Magnetization steps of spins 1 on a cuboctahedron with capped squares

All 18 sites have spin s = 1. H = Σ J Sᵢ·Sⱼ over 48 bonds:
J = 1 on the path 1–2–…–18, 1–6, 1–13, 1–17, 2–4, 2–6, 2–16, 2–17, 3–9, 3–16, 4–6, 4–8, 4–9, 5–7, 5–8, 6–13, 7–11, 7–12, 7–13, 8–10, 8–11, 9–15, 9–16, 10–15, 11–14, 11–15, 12–14, 13–17, 14–17, 14–18, 15–18, 16–18
Bound the lowest energy E(S) of each total spin. With M the total Sᶻ, which M are provably the ground state's in H − hM?

Bounds on E(S) are rounded outwards (lower ones down, upper ones up), and the largest ε is rounded up. Gaps come from the printed bounds.

The polarized state has E(18) = 48×1 = 48. A magnon Σ uᵢS⁻ᵢ lowers this by ε if εuᵢ = Σⱼ J sⱼ(uᵢ − uⱼ). Here Σⱼ J sⱼ is 4 on {1,3,5,10,12,18} and 6 on {2,4,6,7,8,9,11,13…17}, which leads to ε(ε − 2)³(ε − 6)⁷(ε − 8)³(ε² − 12ε + 30)² = 0. The largest ε is the top root of ε² − 12ε + 30, just under 8.4495 (2-fold). With each spin split into 2s spins 1/2, magnons are bosons whose hard cores and SᶻSᶻ repulsion (J > 0) only raise the energy, so E(18 − k) ≥ 48 − 8.4495k, and ε is the saturation field.

For S = 15, split H − 9M into solvable pieces and their symmetry images, whose minima add up to a lower bound. S(A) sums the spins on the sites A. M′ is a piece's own M:
  0.25 S(1,2,6)² − 1.5M′ is least at spin 2: 0.25×6 − 1.5×2 = −1.5 [24 images]
  0.25 S(2,4,6)² − 1.5M′ is least at spin 2: 0.25×6 − 1.5×2 = −1.5 [8 images]
Bonds in several pieces get their full J: 2×0.5 = 1 on 1–2, 2–4 (and bonds equivalent by symmetry). The pieces' fields total 4×1.5 = 6 on 1, 3, 5, 10, 12, 18; 6×1.5 = 9 on 2, 4, 6, 7, 8, 9, 11, 13…17. The field missing on single spins costs at most 6×3×1 = 18. Subtract the squares' s(s+1) terms, 48. The sum is −24×1.5 − 8×1.5 − 18 − 48 = −114, so at M = S, E(S) ≥ −114 + 9S.

A moment bound minimizes ⟨H⟩ requiring only ⟨O†O⟩ ≥ 0 for spin polynomials O of a given degree, and that S² acts as S(S+1) in the moments used. From degree 2 it also uses two facts about a sector's lowest state: ⟨[H, Sᵢ·Sⱼ×Sₖ]⟩ = 0, and ⟨[O, [H, O]]⟩ ≥ 0 for O = Σ c Sᵢ·Sⱼ. At S = 15 the sizes are 9 (<0.1 s) and 339 (0.8 s) moments. Certified bounds on E(S), with the pieces retuned for each S:
S | multiplets | magnons ≥ | pieces ≥ | degree 1 ≥ | degree 2 ≥ | trial ≤
17 | 17 | 39.550 | 39.000 | 16.856 | 39.160 | 39.551
16 | 153 | 31.101 | 30.000 | 9.174 | 30.836 | 31.358
15 | 951 | 22.651 | 21.000 | 1.995 | 23.025 | 23.659
14 | 4539 | 14.202 | 12.000 | −4.681 | 15.730 | 16.556
13 | 17,595 | 5.752 | 4.285 | −10.858 | 8.958 | 9.883
12 | 57,324 | −2.697 | −3.429 | −16.535 | 2.716 | 3.721
11 | 160,548 | −11.147 | −9.715 | −21.715 | −2.991 | −1.925
10 | 392,598 | −19.596 | −16.000 | −26.401 | −8.159 | −7.030
9 | 847,382 | −28.046 | −21.000 | −30.596 | −12.792 | −11.564
8 | 1,626,322 | −36.495 | −26.000 | −34.307 | −16.893 | −15.546
7 | 2,787,966 | −44.945 | −31.000 | −37.539 | −20.467 | −19.024
6 | 4,276,350 | −53.394 | −36.000 | −40.303 | −23.526 | −22.040
5 | 5,860,206 | −61.844 | −38.000 | −42.610 | −26.077 | −24.561
4 | 7,131,024 | −70.293 | −40.000 | −44.478 | −28.129 | −26.579
3 | 7,596,144 | −78.743 | −42.000 | −45.927 | −29.698 | −28.246
2 | 6,857,307 | −87.192 | −44.000 | −46.981 | −30.804 | −29.523
1 | 4,805,595 | −95.642 | −46.000 | −47.665 | −31.477 | −30.368
0 | 1,730,787 | −104.091 | −48.000 | −48.001 | −31.765 | −30.801

Relative to the spectrum's width, about 48 + 30.801 = 78.801, the worst gaps to the trial energies are 93% for magnons (at S = 0), 22% for pieces (at S = 0), 29% for degree 1 (at S = 17) and 2.0% for degree 2 (at S = 4).

M = S is lowest wherever its trial energy − hS is below the lower bound − hS′ of every other spin S′. That proves no step below saturation.